Umbrella motion of the cyanomethyl anion

Let x measure the pyramidal distortion at the C of CH₂ in the cyanomethyl anion (SMILES [CH2-]C#N), as mass-weighted distance from planarity along a relaxed path, in units of 0.81 √u Å. In cm⁻¹, on the whole line,

H = −25.7 d²/dx² + V, V = −1041.4x² + 1431.4x⁴.

V was fitted to MP2/def2-TZVPPD energies for |x| ≤ 1.0 (rms error 10 cm⁻¹); the rounded numbers define H. Bound the lowest even and odd levels, E₀ and E₁, and their difference δ. All claims are about this model, not about experiment.

Bounds, including derived ones and any figure marked "at most", are rounded outwards (lower ones down, upper ones up). Widths, ratios and the percentage come from the printed numbers.

V has minima of −189.4 at x = ±0.603, with harmonic quantum 462.7. A tangent to V as a function of x² is an oscillator that lies under it:

V ≈ −206.7 + 46.464x² + 1431.4(x² − 0.38)².

Dropping the last term gives E₀ ≥ −173, from −206.7 + √(25.7·46.464). That falls short of the best upper bound below by 89% of the zero-point energy, 149.6. The tangent at x² = 0.46 gives E₁ ≥ −51, from −302.9 + 3√(25.7·275.488).

Bazley and Fox keep part of what was dropped: R² ≥ RPR for any projector P. For that take

V = −6312.474 + 4970.48x² + 1431.4(x² − 2.1)².

Its oscillator has states |n⟩ at −6312.474 + 357.409(2n + 1), and R = x² − 2.1 has ⟨n|R|n⟩ = 0.03595(2n + 1) − 2.1 and ⟨n + 2|R|n⟩ = 0.03595√((n + 1)(n + 2)). The rest of V is 1431.4R². With P on the first N states of a given parity, only finitely many levels move. For N = 1, R|0⟩ = −2.064|0⟩ + 0.05085|2⟩, so the even block is

[143.1, −150.2; −150.2, −4521.7],

with lowest eigenvalue at least −4527; the first unmoved even level is −3096. The smaller of the two bounds E₀, and is still below the tangent bound. Upper ends in the table are Ritz values in the same N + 1 states.

N | E₀ | E₁ | δ | width/final δ | time
1 | [−4527, 34] | [−3815, 200] | [−3849, 4727] | 79 | 8 ms
2 | [−3105, −14] | [−2397, 105] | [−2383, 3210] | 52 | 8 ms
4 | [−315, −39] | [63.2, 68.7] | [102, 384] | 2.6 | 9 ms
6 | [−39.840, −39.815] | [68.243, 68.274] | [108.058, 108.114] | 0.00052 | 9 ms
8 | [−39.8154663, −39.8154569] | [68.272630, 68.272669] | [108.08808, 108.08814] | 5.6×10⁻⁷ | 10 ms

The two brackets separate at N = 4. At N = 2 the lower bound on E₀ is off by at most 3100 and the upper one by at most 26. The last row also gives E₂ in [359.69318, 359.69355] and E₃ in [680.58893, 680.58925]. Since E₀ < V(0) = 0, the ground state of the cyanomethyl anion dips at planarity; the higher eigenvalues of the last row's matrices show that exactly 1 level lies below the barrier. E₃ − E₂ is 3.0 times δ.

With the same V and other masses, and R chosen afresh for each:

change | kinetic coefficient | N | E₀ | δ | lower end/108.08808
D for H throughout | 15.4 | 10 | [−60.9442, −60.9441] | [56.143, 56.144] | 0.519
T for H throughout | 11.9 | 10 | [−70.0922, −70.0921] | [38.190, 38.191] | 0.353

Gaps and ratios use the printed bounds unless stated. Intermediate decimals and uncertified values are each rounded from full precision. The final bounds are the row N = 8, and the worked block is the row N = 1.